The mixture A₅B₄C₂ in a one-dimensional trap, with contact forces

Five bosons A of mass 1, four bosons B of mass 6 and two bosons C of mass 3 move in ℝ, each with p²/2m + ½mx² (ħ = ω = 1). A pair at distance r has V = 0.1δ(r) for AA, V = −0.4δ(r) for AB, V = −0.1δ(r) for AC, V = −0.2δ(r) for BB, V = −0.4δ(r) for BC and V = 0.2δ(r) for CC. E is the ground-state energy.

Bounds, including those on the pairs' levels, are rounded outwards (lower ones down, upper ones up). The gap and percentages come from the printed numbers.

The total mass is 5 + 24 + 6 = 35. Post's identity makes H − 1/2 a sum of pair terms ½wp² + ½kr² + V, with k = mm′/35 and w = (m + m′)²/(35mm′). For gδ(r) the lowest level is η√(wk), where 2Γ(¾ − η/2)/Γ(¼ − η/2) = −γ and γ = g/(w³k)^¼.
pair | number | k | w | √(wk) | γ | η | level ≥
AA | 10 | 1/35 | 4/35 | 0.05714 | 1.2374 | 0.9503 | 0.0543
AB | 20 | 6/35 | 7/30 | 0.2000 | −1.85164 | −1.6485 | −0.3297
AC | 10 | 3/35 | 16/105 | 0.1143 | −0.7578 | −0.0793 | −0.0091
BB | 6 | 36/35 | 4/35 | 0.34286 | −1.01036 | −0.35466 | −0.1216
BC | 8 | 18/35 | 9/70 | 0.257143 | −2.199888 | −2.371077 | −0.6098
CC | 1 | 9/35 | 4/35 | 0.1714 | 1.429 | 0.9903 | 0.1697
So E ≥ 0.5 + 10 × 0.0543 − 20 × 0.3297 − 10 × 0.0091 − 6 × 0.1216 − 8 × 0.6098 + 0.1697 = −11.0803.

The internal kinetic energy of A₅, B₄ and C₂ can be reshared, since any normalized mix of pᵢ − P/N, pⱼ − P′/N′ and two species' relative momentum is conjugate to r, with P and P′ their total momenta. A share s from N bosons of total mass M gives like pairs w = 4s/M, and n unlike pairs √w = Σ√(s(N − 1)²/Mn) + √((M + M′)²/35MM′n). A gives 0.024 (was 1/7) to AA, 0.894 (was 24/35) to AB and 0.082 (was 6/35) to AC; B gives 0.184 (was 1/7) to AB, 0.485 (was 24/35) to BB and 0.331 (was 6/35) to BC; C gives 0.047 (was 1/7) to AC, 0.929 (was 24/35) to BC and 0.024 (was 6/35) to CC (0.13 s to optimize).
pair | w, rounded down | √(wk) | γ | η | level ≥
AA | 0.024 × 4/5 ≥ 0.019200 | 0.02342 | 4.716 | 1.2855 | 0.0301
AB | [√(0.894 × 4/25) + √(0.184 × 3/160) + √(841/84000)]² ≥ 0.28837 | 0.2223 | −1.5797 | −1.1625 | −0.2585
AC | [√(0.082 × 8/25) + √(0.047 × 1/60) + √(121/10500)]² ≥ 0.088402 | 0.08705 | −1.140 | −0.5149 | −0.0449
BB | 0.485 × 1/6 ≥ 0.080833 | 0.2883 | −1.31003 | −0.7458 | −0.2151
BC | [√(0.331 × 3/64) + √(0.929 × 1/48) + √(5/224)]² ≥ 0.17063 | 0.29623 | −1.77917 | −1.51237 | −0.4481
CC | 0.024 × 2/3 ≥ 0.016000 | 0.06414 | 6.243 | 1.3327 | 0.0854
Now E ≥ 0.5 + 10 × 0.0301 − 20 × 0.2585 − 10 × 0.0449 − 6 × 0.2151 − 8 × 0.4481 + 0.0854 = −9.6080.

From above take exp(−½Σar²), with a = 0.017 for AA, 0.58 for AB, 0.22 for AC, 2.8 for BB, 2.1 for BC and 0.16 for CC. A pair has ⟨r²⟩ = (1/2)R and ⟨δ⟩ = 1/√(πR), where R is its resistance in a network of conductances a. Modes within A have stiffness 5 × 0.017 + 4 × 0.58 + 2 × 0.22 = 2.845, within B have stiffness 5 × 0.58 + 4 × 2.8 + 2 × 2.1 = 18.3 and within C have stiffness 5 × 0.22 + 4 × 2.1 + 2 × 0.16 = 9.82. Energies are rounded up.
pair | R | (1/4)a(1/m + 1/m′) | (1/4)kR | ⟨V⟩ | all such pairs
AA | 2/2.845 ≈ 0.7030 | 0.0085 | 0.0051 | 0.0673 | 0.8090
AB | (4/5)/2.845 + (3/4)/18.3 + 1/13.55 ≈ 0.3960 | 0.1692 | 0.0170 | −0.3586 | −3.4480
AC | (4/5)/2.845 + (1/2)/9.82 + 1/9.062 ≈ 0.4425 | 0.0734 | 0.0095 | −0.0848 | −0.0190
BB | 2/18.3 ≈ 0.1093 | 0.2334 | 0.0282 | −0.3413 | −0.4782
BC | (3/4)/18.3 + (1/2)/9.82 + 1/18.65 ≈ 0.14552 | 0.2625 | 0.0188 | −0.5915 | −2.4816
CC | 2/9.82 ≈ 0.2037 | 0.0267 | 0.0131 | 0.2501 | 0.2899
With the centre of mass, E ≤ −4.8279.

So −9.6080 ≤ E ≤ −4.8279. The gap 4.7801 is 30% of the trial state's Σ|⟨V⟩| = 15.7, and resharing closed 24% of Post's. Gaussians of the unrounded widths overshoot the reshared levels by totals of 0.4913 for AA, 1.9790 for AB, 0.1955 for AC, 0.5214 for BB, 1.3483 for BC and 0.1974 for CC, leaving 0.0472 for the trial state's extra kinetic energy and rounding. Attraction wins, as E is below the free 5.5. Without the trap this state has internal energy −6.146 or less, so some of the atoms bind by themselves.

Changing only AB gives:
V for AB | A's share to AB | Post | reshared | upper
0.4δ(r) | 0.621 | −0.237 | 0.762 | 4.496
−0.2δ(r) | 0.778 | −5.517 | −4.624 | −1.685
−0.8δ(r) | 0.964 | −31.845 | −24.786 | −14.007